Which excitation classes a density-matrix bound needs: iminoborane (HBNH), (10e, 10o)

The model geometry is linear, with these bond lengths in Å: B–N 1.24; B–H1 1.18; N–H2 1.00. H is the Coulomb Hamiltonian of 10 electrons in the 10 natural orbitals of a ¹A₁ CASSCF/STO-3G solution, with 2 inner orbitals (2 a₁) kept full. This finite model is defined by its integrals in double precision, and its lower bounds say nothing about the continuum.

Orbitals (C2v labels; main atomic weights):
1 (a₁): σ(B–N, N–H2); N 2s 59%, B 2p 21%
2 (a₁): σ(B–N, N–H2); N 2p 62%, H2 1s 27%
3 (a₁): σ(B–H1); H1 1s 48%, B 2s 28%
4 (b₁), 5 (b₂): π(B–N); N 2p 69%, B 2p 31%
6 (b₁), 7 (b₂): π*(B–N); B 2p 69%, N 2p 31%
8 (a₁): σ*(B–N, B–H1); B 2s 50%, H1 1s 24%
9 (a₁): σ*(N–H2); H2 1s 44%, N 2p 18%, N 2s 14%
10 (a₁): σ*(B–N, B–H1); B 2p 45%, N 2p 19%, H1 1s 17%

The determinant Φ with occupations |2222200000⟩ lies at −79.2510 hartree. E is H's lowest singlet eigenvalue, in millihartree (mEh) from there, and −E will be called the correlation energy. If operators are sorted by whether each index is filled or empty in Φ, which classes tighten the lower bound?

Energy bounds are rounded outwards (lower ones down, upper ones up). The gaps and percentages that follow come from the printed numbers.

⟨H⟩ is linear in the one- and two-electron density matrices (the moments), so its minimum under conditions that every state obeys is a lower bound, here certified in interval arithmetic. The minimizing moments are called the optimum. With annihilators a, occupations n = a†a and their total N, ⟨B†B⟩ ≥ 0 for any linear combination B of monomials aa (D), a†a† (Q) or a†a (G). For aaa (T1) or a†aa (T2), the three-electron terms cancel in ⟨B†B + BB†⟩ ≥ 0. The moments are spin-invariant, and obey the sum rules ⟨X(N − 10)⟩ = ⟨XS_z⟩ = 0 for X = 1 or a†a.

Full CI (5,180 ¹A₁ functions) gives a state Ψ with the leading weights |2222200000⟩ 0.908, |2221111000⟩ 0.019, |2220220000⟩ 0.014, |2222002000⟩ 0.014, |2202200200⟩ 0.0036, |2022200020⟩ 0.0032 and occupations 1.985, 1.978, 1.975, 1.935, 1.935, 0.065, 0.065, 0.031, 0.021, 0.011. Ψ proves E ≤ −148.225 and is numerically exact, so a lower bound's gap to that is its own slack. DQG gives E ≥ −174.2 in 0.8 s, a gap of 25.975 mEh, or 18% of the correlation energy.

Write o for an annihilator on the filled orbitals 1, 2, 3, 4 and 5, and v for one on the empty 6, 7, 8, 9 and 10. The column Φ has ⟨B†B⟩, or ⟨B†B + BB†⟩, in Φ for a monomial B on distinct spin orbitals. Moments are uncertified. Barring one class of monomials from the B of DQG gives:
class | monomials | Φ | E ≥ without it | factor on the gap
oo (D) | C(10,2) = 45 | 1 | −180.2 | ×1.23
ov (D) | 10×10 = 100 | 0 | −176.8 | ×1.10
vv (D) | C(10,2) = 45 | 0 | −181.1 | ×1.27
o†o† (Q) | C(10,2) = 45 | 0 | −185.1 | ×1.42
o†v† (Q) | 10×10 = 100 | 0 | −177.9 | ×1.14
v†v† (Q) | C(10,2) = 45 | 1 | −183.9 | ×1.37
o†o (G) | 10×10 = 100 | 0 | −614 | ×17.9
o†v (G) | 10×10 = 100 | 0 | −960 | ×31.3
v†o (G) | 10×10 = 100 | 1 | −815 | ×25.7
v†v (G) | 10×10 = 100 | 0 | −518 | ×14.2

Without vv, the optimum violates D, for example on orbitals 4 [π(B–N)] and 6, 7 [π*(B–N)]. Take B₁ = a₄↓a₄↑, B₂ = a₇↓a₇↑ and B₃ = a₆↓a₆↑.
rounded mean of | Ψ | optimum
B₁†B₁ = n₄↑n₄↓ | 0.952 | 0.946
B₂†B₂ = n₇↑n₇↓ | 0.017 | 0.018
B₃†B₃ = n₆↑n₆↓ | 0.017 | 0.018
B₁†B₂ = a†₄↑a†₄↓a₇↓a₇↑ | −0.010 | −0.024
B₁†B₃ = a†₄↑a†₄↓a₆↓a₆↑ | −0.119 | −0.134
B₂†B₃ = a†₇↑a†₇↓a₆↓a₆↑ | 0.003 | −0.012
For B = B₁ + 3B₂ + 5B₃, the last column gives ⟨B†B⟩ = 0.946 + 9×0.018 + 25×0.018 − 6×0.024 − 10×0.134 − 30×0.012 = −0.286, against 0.370 in Ψ.

Without o†o†, the optimum violates Q, for example on orbitals 4, 5 [π(B–N)] and 6 [π*(B–N)]. Take B₁ = a†₆↑a†₆↓, B₂ = a†₅↑a†₅↓ and B₃ = a†₄↑a†₄↓.
rounded mean of | Ψ | optimum
B₁†B₁ = (1−n₆↑)(1−n₆↓) = 1 − n₆↑ − n₆↓ + n₆↑n₆↓ | 0.952 | 0.949
B₂†B₂ = (1−n₅↑)(1−n₅↓) = 1 − n₅↑ − n₅↓ + n₅↑n₅↓ | 0.017 | 0.014
B₃†B₃ = (1−n₄↑)(1−n₄↓) = 1 − n₄↑ − n₄↓ + n₄↑n₄↓ | 0.017 | 0.014
B₁†B₂ = a₆↓a₆↑a†₅↑a†₅↓ = a†₅↑a†₅↓a₆↓a₆↑ | −0.010 | −0.026
B₁†B₃ = a₆↓a₆↑a†₄↑a†₄↓ = a†₄↑a†₄↓a₆↓a₆↑ | −0.119 | −0.135
B₂†B₃ = a₅↓a₅↑a†₄↑a†₄↓ = a†₄↑a†₄↓a₅↓a₅↑ | 0.003 | −0.017
For B = B₁ + 3B₂ + 4B₃, the last column gives ⟨B†B⟩ = 0.949 + 9×0.014 + 16×0.014 − 6×0.026 − 8×0.135 − 24×0.017 = −0.345, against 0.437 in Ψ.

Without o†v, the optimum violates G, for example on orbitals 4, 5 [π(B–N)] and 6, 7 [π*(B–N)]. Take B₁ = a†₇↑a₅↑, B₂ = a†₇↓a₅↓ and B₃ = a†₄↑a₆↑.
rounded mean of | Ψ | optimum
B₁†B₁ = n₅↑(1−n₇↑) = n₅↑ − n₅↑n₇↑ | 0.964 | 0.842
B₂†B₂ = n₅↓(1−n₇↓) = n₅↓ − n₅↓n₇↓ | 0.964 | 0.842
B₃†B₃ = (1−n₄↑)n₆↑ = n₆↑ − n₄↑n₆↑ | 0.029 | 0.146
B₁†B₂ = a†₅↑a₇↑a†₇↓a₅↓ = −a†₅↑a†₇↓a₇↑a₅↓ | 0.011 | 0.014
B₁†B₃ = a†₅↑a₇↑a†₄↑a₆↑ = a†₄↑a†₅↑a₇↑a₆↑ | −0.051 | −0.333
B₂†B₃ = a†₅↓a₇↓a†₄↑a₆↑ = a†₄↑a†₅↓a₇↓a₆↑ | −0.080 | −0.332
For B = B₁ + B₂ + 2B₃, the last column gives ⟨B†B⟩ = 0.842 + 0.842 + 4×0.146 + 2×0.014 − 4×0.333 − 4×0.332 = −0.364, against 1.542 in Ψ.

Now add one three-index class to DQG. An eigenvalue is the least value of a condition's mean square over B with coefficients of norm 1, here at the DQG optimum (– if above −10⁻⁵).
class | monomials | Φ | eigenvalue | E ≥ | gap closed
ooo (T1) | C(10,3) = 120 | 1 | – | −174.2 | 0%
oov (T1) | C(10,2)×10 = 450 | 0 | −0.0060 | −169.4 | 18%
ovv (T1) | 10×C(10,2) = 450 | 0 | −0.0068 | −169.7 | 17%
vvv (T1) | C(10,3) = 120 | 1 | – | −174.2 | 0%
o†oo (T2) | 10×C(10,2) = 450 | 0 | −0.0029 | −173.9 | 1.2%
o†ov (T2) | 10×10×10 = 1000 | 0 | −0.0066 | −168.9 | 20%
o†vv (T2) | 10×C(10,2) = 450 | 1 | – | −174.2 | 0%
v†oo (T2) | 10×C(10,2) = 450 | 1 | – | −174.2 | 0%
v†ov (T2) | 10×10×10 = 1000 | 0 | −0.0051 | −170.3 | 15%
v†vv (T2) | 10×C(10,2) = 450 | 0 | −0.0019 | −174.2 | 0%

Within o†ov, the DQG optimum violates T2, for example on orbitals 3 [σ(B–H1)], 4 [π(B–N)], 8 [σ*(B–N, B–H1)], 9 [σ*(N–H2)] and 10 [σ*(B–N, B–H1)]. Take B₁ = a†₄↓a₁₀↑a₃↑, B₂ = a†₄↓a₉↑a₃↑ and B₃ = a†₄↓a₈↑a₃↑ (braces are anticommutators).
rounded mean of | Ψ | DQG
{B₁†, B₁} = n₃↑(1−n₄↓)n₁₀↑ + (1−n₃↑)n₄↓(1−n₁₀↑) = n₄↓ − n₃↑n₄↓ + n₃↑n₁₀↑ − n₄↓n₁₀↑ | 0.0105 | 0.0060
{B₂†, B₂} = n₃↑(1−n₄↓)n₉↑ + (1−n₃↑)n₄↓(1−n₉↑) | 0.0102 | 0.0048
{B₃†, B₃} = n₃↑(1−n₄↓)n₈↑ + (1−n₃↑)n₄↓(1−n₈↑) | 0.0070 | 0.0028
{B₁†, B₂} = [n₃↑(1−n₄↓) − (1−n₃↑)n₄↓]a†₁₀↑a₉↑ = (n₃↑ − n₄↓)a†₁₀↑a₉↑ | 0.0017 | 0.0014
{B₁†, B₃} = [n₃↑(1−n₄↓) − (1−n₃↑)n₄↓]a†₁₀↑a₈↑ = (n₃↑ − n₄↓)a†₁₀↑a₈↑ | −0.0040 | −0.0048
{B₂†, B₃} = [n₃↑(1−n₄↓) − (1−n₃↑)n₄↓]a†₉↑a₈↑ = (n₃↑ − n₄↓)a†₉↑a₈↑ | 0.0037 | 0.0037
For B = B₁ − B₂ + B₃, the last column gives ⟨B†B + BB†⟩ = 0.0060 + 0.0048 + 0.0028 − 2×0.0014 − 2×0.0048 − 2×0.0037 = −0.0062, against 0.0089 in Ψ. Alone, this 3×3 block gains next to nothing.

Two classes in the same B also bring their cross terms. The best six of the 21 pairs within T1 or T2:
pair | their separate shares | E ≥ | gap closed
o†ov with v†vv | 20% and 0% | −164.11 | 39%
o†oo with v†ov | 1.2% and 15% | −164.45 | 38%
oov with ovv | 18% and 17% | −164.89 | 36%
o†ov with v†oo | 20% and 0% | −165.03 | 35%
o†ov with v†ov | 20% and 15% | −165.57 | 33%
ooo with ovv | 0% and 17% | −165.63 | 33%

Across o†ov and v†vv, the DQG optimum violates T2, for example on orbitals 3 [σ(B–H1)], 4 [π(B–N)], 6, 7 [π*(B–N)] and 8 [σ*(B–N, B–H1)]. Take B₁ = a†₆↓a₈↓a₇↑, B₂ = a†₄↑a₇↑a₃↑ and B₃ = a†₄↓a₇↓a₃↑, with {B₁†, B₃} = 0.
rounded mean of | Ψ | DQG
{B₁†, B₁} = (1−n₆↓)n₇↑n₈↓ + n₆↓(1−n₇↑)(1−n₈↓) = n₆↓ − n₆↓n₇↑ − n₆↓n₈↓ + n₇↑n₈↓ | 0.0256 | 0.0263
{B₂†, B₂} = n₃↑(1−n₄↑)n₇↑ + (1−n₃↑)n₄↑(1−n₇↑) | 0.0156 | 0.0060
{B₃†, B₃} = n₃↑(1−n₄↓)n₇↓ + (1−n₃↑)n₄↓(1−n₇↓) | 0.0153 | 0.0038
{B₁†, B₂} = −[n₇↑ + (1−n₇↑)]a†₄↑a†₈↓a₆↓a₃↑ = −a†₄↑a†₈↓a₆↓a₃↑ | 0.0057 | 0.0091
{B₂†, B₃} = −[n₃↑ + (1−n₃↑)]a†₄↓a†₇↑a₇↓a₄↑ = −a†₄↓a†₇↑a₇↓a₄↑ | −0.0030 | −0.0053
For B = B₁ − 2B₂ − 2B₃, the last column gives ⟨B†B + BB†⟩ = 0.0263 + 4×0.0060 + 4×0.0038 − 4×0.0091 − 8×0.0053 = −0.0133, against 0.1024 in Ψ. Alone, this 3×3 block gains next to nothing.

Across o†oo and v†ov, the DQG optimum violates T2, for example on orbitals 1, 2 [σ(B–N, N–H2)], 4 [π(B–N)], 6 [π*(B–N)], 8 [σ*(B–N, B–H1)] and 9 [σ*(N–H2)]. Take B₁ = a†₄↑a₂↑a₁↑, B₂ = a†₆↑a₈↑a₂↑ and B₃ = a†₆↑a₉↑a₂↑.
rounded mean of | Ψ | DQG
{B₁†, B₁} = n₁↑n₂↑(1−n₄↑) + (1−n₁↑)(1−n₂↑)n₄↑ = n₄↑ + n₁↑n₂↑ − n₁↑n₄↑ − n₂↑n₄↑ | 0.0315 | 0.0374
{B₂†, B₂} = n₂↑(1−n₆↑)n₈↑ + (1−n₂↑)n₆↑(1−n₈↑) | 0.0129 | 0.0083
{B₃†, B₃} = n₂↑(1−n₆↑)n₉↑ + (1−n₂↑)n₆↑(1−n₉↑) | 0.0055 | 0.0014
{B₁†, B₂} = −[n₂↑ + (1−n₂↑)]a†₁↑a†₆↑a₈↑a₄↑ = −a†₁↑a†₆↑a₈↑a₄↑ | 0.0080 | 0.0090
{B₁†, B₃} = −[n₂↑ + (1−n₂↑)]a†₁↑a†₆↑a₉↑a₄↑ = −a†₁↑a†₆↑a₉↑a₄↑ | 0.0050 | 0.0068
{B₂†, B₃} = [n₂↑(1−n₆↑) − (1−n₂↑)n₆↑]a†₈↑a₉↑ = (n₂↑ − n₆↑)a†₈↑a₉↑ | −0.0010 | −0.0018
For B = B₁ − B₂ − 3B₃, the last column gives ⟨B†B + BB†⟩ = 0.0374 + 0.0083 + 9×0.0014 − 2×0.0090 − 6×0.0068 − 6×0.0018 = −0.0113, against 0.0419 in Ψ. Alone, this 3×3 block gains next to nothing.

From the best pair, classes are added according to the eigenvalue that they expose at the last optimum.
added | eigenvalue | spin-adapted operators | E ≥ | gap over −E | DQG gap closed | seconds
o†ov, v†vv | −0.0072 | 550 | −164.11 | 11% | 39% | 1.3
v†oo | −0.0089 | 725 | −157.09 | 6.0% | 66% | 1.6
v†ov | −0.0024 | 1100 | −153.65 | 3.7% | 79% | 4.5
o†oo | −0.0011 | 1275 | −151.09 | 1.9% | 89% | 7.1
o†vv | −0.00034 | 1450 | −149.331 | 0.75% | 96% | 9.8
ooo, oov, ovv, vvv | not calculated | 1900 | −149.327 | 0.74% | 96% | 9.4

With 29% of the operators, o†ov and v†vv bring 41% of what all of T1 and T2 bring.